Low levels of a Coulomb, logarithmic and linear potential for bottom–charm mesons, bounded by tangent power laws

In the continuum in three dimensions, H = −0.4∇² + V(r), in GeV and GeV⁻¹, for a reduced mass of 1.25, with V(r) = −0.25/r + 0.4 ln r + 0.1r. A level (n,ℓ) has n radial nodes and angular momentum ℓ. Bound (0,0), (0,1), (0,2), (1,1), (0,3), (2,0), (1,2), (0,4) and (3,0), with errors relative to each level's kinetic energy.

Bounds are rounded outwards (lower ones down, upper ones up). Errors and gaps come from the printed numbers.

Here V′ = 0.05(5/r² + 8/r + 2) is positive, and V″ = −0.1(5 + 4r)/r³. If V is a convex function of h(r), each tangent c + a h lies below V and bounds every level from below, by min–max. Concavity gives upper bounds. Any contact radius t is valid. The tables round the best t, and give the tangent's a and c, the level in the potential a h, and the bound that results. Errors are measured from the middle of the node count's intervals, in the last table.

For h = −1/r, rV″ + 2V′ = 0.4/r + 0.2 is positive, so V is convex in h. Then a = 0.05(5 + 8t + 2t²) and c = 0.2(2 + t + 2 ln(t)). The Coulomb levels give E ≥ c − 0.625a²/N², with N = n + ℓ + 1. This is best where t³V′ = 0.05t(5 + 8t + 2t²) equals 0.8N².
level | N | t | a | c | level of a h | lower | error
(0,0) | 1 | 1.04 | 0.7742 | 0.6237 | −0.3746 | 0.249 | 32%
(0,1) | 2 | 2.1 | 1.531 | 1.1168 | −0.3662 | 0.750 | 22%
(0,2) | 3 | 3 | 2.350 | 1.4394 | −0.3835 | 1.055 | 16%
(1,1) | 3 | 3 | 2.350 | 1.4394 | −0.3835 | 1.055 | 45%
(0,3) | 4 | 3.9 | 3.331 | 1.72439 | −0.43342 | 1.290 | 13%
(2,0) | 3 | 3 | 2.350 | 1.4394 | −0.3835 | 1.055 | 68%
(1,2) | 4 | 3.9 | 3.331 | 1.72439 | −0.43342 | 1.290 | 37%
(0,4) | 5 | 4.7 | 4.339 | 1.9590 | −0.4707 | 1.488 | 11%
(3,0) | 4 | 3.9 | 3.331 | 1.72439 | −0.43342 | 1.290 | 74%

For h = r², rV″ − V′ = −0.75/r² − 0.8/r − 0.1 is negative, so V is concave in h. Then a = 0.025(5 + 8t + 2t²)/t³ and c = 0.025(−15/t − 8 + 2t + 16 ln(t)). The oscillator gives E ≤ c + M√(0.4a), with M = 4n + 2ℓ + 3. This is best where t³V′ = 0.05t(5 + 8t + 2t²) equals 0.2M².
level | M | t | a | c | level of a h | upper | error
(0,0) | 3 | 1.59 | 0.14165 | −0.1709 | 0.7141 | 0.544 | 43%
(0,1) | 5 | 2.6 | 0.05593 | 0.1680 | 0.7479 | 0.916 | 22%
(0,2) | 7 | 3.5 | 0.033528 | 0.3690 | 0.8106 | 1.180 | 14%
(1,1) | 9 | 4.3 | 0.024017 | 0.5112 | 0.8821 | 1.394 | 32%
(0,3) | 9 | 4.3 | 0.024017 | 0.5112 | 0.8821 | 1.394 | 10%
(2,0) | 11 | 5 | 0.01900 | 0.6188 | 0.9590 | 1.578 | 42%
(1,2) | 11 | 5 | 0.01900 | 0.6188 | 0.9590 | 1.578 | 24%
(0,4) | 11 | 5 | 0.01900 | 0.6188 | 0.9590 | 1.578 | 8.0%
(3,0) | 15 | 6.4 | 0.013172 | 0.8039 | 1.0888 | 1.893 | 39%

For h = r, V″ = −0.1(5 + 4r)/r³ is negative, so V is concave in h. Then a = 0.05(5/t² + 8/t + 2) and c = 0.1(−5/t − 4 + 4 ln(t)). By scaling, E ≤ c + 0.4ε(2.5a)^(2/3), where ε is a node-count bound for −∇² + r.
level | ε | t | a | c | level of a h | upper | error
(0,0) | 2.3382 | 1.45 | 0.49477 | −0.5962 | 1.0777 | 0.482 | 28%
(0,1) | 3.3613 | 2.5 | 0.30000 | −0.2335 | 1.1099 | 0.877 | 12%
(0,2) | 4.2482 | 3.4 | 0.23927 | −0.0575 | 1.2064 | 1.149 | 6.5%
(1,1) | 4.8845 | 4 | 0.21563 | 0.0295 | 1.2941 | 1.324 | 16%
(0,3) | 5.051 | 4.2 | 0.20941 | 0.0550 | 1.3124 | 1.368 | 4.4%
(2,0) | 5.5206 | 4.7 | 0.19642 | 0.1126 | 1.3745 | 1.488 | 23%
(1,2) | 5.6298 | 4.8 | 0.19418 | 0.1233 | 1.3910 | 1.515 | 11%
(0,4) | 5.7945 | 4.9 | 0.19204 | 0.1337 | 1.4211 | 1.555 | 3.1%
(3,0) | 6.7868 | 6 | 0.17361 | 0.2334 | 1.5562 | 1.790 | 20%

A validated node count gives the true levels. They are shown with the gap between the best bounds above, the uncertified kinetic energy and mean radius, and the local power 1 + rV″/V′ there:
level | E between | envelope gap | ⟨T⟩ | ⟨r⟩ | power
(0,0) | 0.3735 and 0.3736 | 59% | 0.392 | 1.41 | −0.05
(0,1) | 0.8327 and 0.8328 | 33% | 0.382 | 2.44 | 0.19
(0,2) | 1.1222 and 1.1223 | 23% | 0.409 | 3.34 | 0.32
(1,1) | 1.2530 and 1.2531 | 61% | 0.441 | 3.96 | 0.39
(0,3) | 1.3484 and 1.3485 | 18% | 0.441 | 4.17 | 0.41
(2,0) | 1.3784 and 1.3785 | 91% | 0.475 | 4.56 | 0.44
(1,2) | 1.4626 and 1.4627 | 48% | 0.471 | 4.75 | 0.46
(0,4) | 1.5401 and 1.5402 | 14% | 0.474 | 4.94 | 0.47
(3,0) | 1.6833 and 1.6834 | 94% | 0.532 | 5.87 | 0.53

Of the eight steps between these levels in order of energy, the envelopes prove (0,0) < (0,1) and (0,1) < (0,2). Convexity in −1/r itself (Baumgartner–Grosse–Martin) puts (1,1) above (0,2), (2,0) above (1,1) and (1,2) above (0,3), in fact by 0.13, 0.13 and 0.11. Concavity in r² puts (1,1) below (0,3), (2,0) below (1,2) and (1,2) below (0,4), in fact by 0.095, 0.084 and 0.078.